Free energy of a mixed-spin Heisenberg cluster on a ring of 8

Quantum spins a, c, e, g of size 1/2 and b, d, f, h of size 3/2 have H = ΣJ S·S′ = a·b + c·d + e·f + g·h − (a·h + b·c + d·e + f·g). With ħ and Boltzmann's constant 1, bound F = −T ln Z at T = 1.

Bounds are rounded outwards (lower ones down, upper ones up), and the gaps between them come from the printed numbers.

There are 2⁴ × 4⁴ = 4096 states. With X = S(S + 1) = 3/4 and 15/4, the means mₙ of Hⁿ over them are m₁ = 0, m₂ = ΣJ²XX′/3 = (4×(3/4)×(15/4) + 4×(3/4)×(15/4))/3 = 15/2 and, with no triangles, m₃ = −ΣJ³XX′/6 = −(4×(3/4)×(15/4) − 4×(3/4)×(15/4))/6 = 0. Exact integer traces give the next ones as 2325/16, 0, 257925/64, 0.

Adding angular momenta, a·b ≥ −5/4, −a·h ≥ −3/4, −b·c ≥ −3/4, c·d ≥ −5/4, −d·e ≥ −3/4, e·f ≥ −5/4, −f·g ≥ −3/4 and g·h ≥ −5/4, so H ≥ −8. Likewise a·b ≤ 3/4, −a·h ≤ 5/4, −b·c ≤ 5/4, c·d ≤ 3/4, −d·e ≤ 5/4, e·f ≤ 3/4, −f·g ≤ 5/4 and g·h ≤ 3/4, so H ≤ 8.

Z/4096 is the mean over the spectrum of φ(x) = exp(−x), whose derivatives alternate in sign. A Gauss, Radau or Lobatto rule replaces the spectrum by a few weighted nodes with the same first K moments. It fixes none, one or both of those two ends as nodes, and the others are the roots of an orthogonal polynomial. By Hermite's remainder it overestimates Z if it has a node at −8, and otherwise underestimates it.
K = 2: Radau gives (15/143) φ(−8) + (128/143) φ(15/16) ≈ 312.7 + 0.4, so F ≥ −14.065.
   Radau gives (128/143) φ(−15/16) + (15/143) φ(8) ≈ 2.286 + 4×10⁻⁵, so F ≤ −9.144.
K = 3: Lobatto gives (15/256) φ(−8) + (113/128) φ(0) + (15/256) φ(8) ≈ 174.7 + 0.9 + 2×10⁻⁵, so F ≥ −13.486.
   Gauss, from the roots of 2x² − 15, gives 0.5000 φ(−√30/2) + 0.5000 φ(√30/2) ≈ 7.733 + 0.032, so F ≤ −10.367.
K = 4: Radau, from the roots of 904x² − 1520x − 5355, gives 0.022038 φ(−8) + 0.6144 φ(−1.734) + 0.3636 φ(3.416) ≈ 65.69 + 3.48 + 0.01, so F ≥ −12.555.
   Radau, from the roots of 904x² + 1520x − 5355, gives 0.3636 φ(−3.416) + 0.6144 φ(1.734) + 0.02204 φ(8) ≈ 11.07 + 0.11 + 7×10⁻⁶, so F ≤ −10.731.
K = 5: Lobatto, from the roots of 904x² − 5355, gives 0.0135712 φ(−8) + 0.48643 φ(−3√134470/452) + 0.48643 φ(3√134470/452) + 0.013571 φ(8) ≈ 40.46 + 5.55 + 0.04 + 5×10⁻⁶, so F ≥ −12.148.
   Gauss, from the roots of 8x³ − 155x, gives 0.19355 φ(−√310/4) + (19/31) φ(0) + 0.19355 φ(√310/4) ≈ 15.79 + 0.61 + 0.002, so F ≤ −11.115.
K = 6: Radau, from the roots of x³ − 2.158420x² − 15.74580x + 12.78577, gives 0.006653 φ(−8) + 0.2975 φ(−3.460) + 0.5607 φ(0.7606) + 0.1351 φ(4.858) ≈ 19.83 + 9.47 + 0.26 + 0.001, so F ≥ −11.705.
   Radau, from the roots of x³ + 2.15842x² − 15.7458x − 12.7858, gives 0.13507 φ(−4.8579) + 0.56075 φ(−0.76065) + 0.29753 φ(3.4601) + 0.0066532 φ(8) ≈ 17.39 + 1.20 + 0.01 + 2×10⁻⁶, so F ≤ −11.240.

Twenty traces took 16 s. Gaps are relative to −T ln 4096 − F, which is 3.08 at the last row's midpoint, and some odd K are skipped.
K | F ≥ | F ≤ | gap
6 | −11.705 | −11.240 | 15%
7 | −11.551 | −11.340 | 6.9%
8 | −11.446 | −11.371 | 2.4%
9 | −11.418 | −11.390 | 0.91%
10 | −11.4024 | −11.3945 | 0.26%
12 | −11.39781 | −11.39720 | 0.020%
14 | −11.397463 | −11.397426 | 0.0012%
16 | −11.3974423 | −11.3974404 | 6.2×10⁻⁵%
For the lower bound at K = 6, the floor −7.39 from a certified diagonalization gives −11.606.

The susceptibility has χT = tr M²e^(−H/T)/Z, with M = ΣSᶻ. The same rules bound that trace, on the spectrum weighted by M², and it is divided by the opposite bound on Z. The mean of M² over all states is ΣX/3 = 6, that of M²H is (2/9)ΣJXX′ = 0, and higher powers of H give 35, 0, 2175/4, 0. With K = 12:
T | F ≥ | F ≤ | χT ≥ | χT ≤
4 | −34.194 | −34.193 | 5.706 | 5.707
2 | −18.402 | −18.401 | 5.002 | 5.003
1 | −11.398 | −11.397 | 3.499 | 3.503
1/2 | −8.75 | −8.68 | 1.70 | 2.26
1/4 | −8.16 | −7.61 | 0.10 | 15.66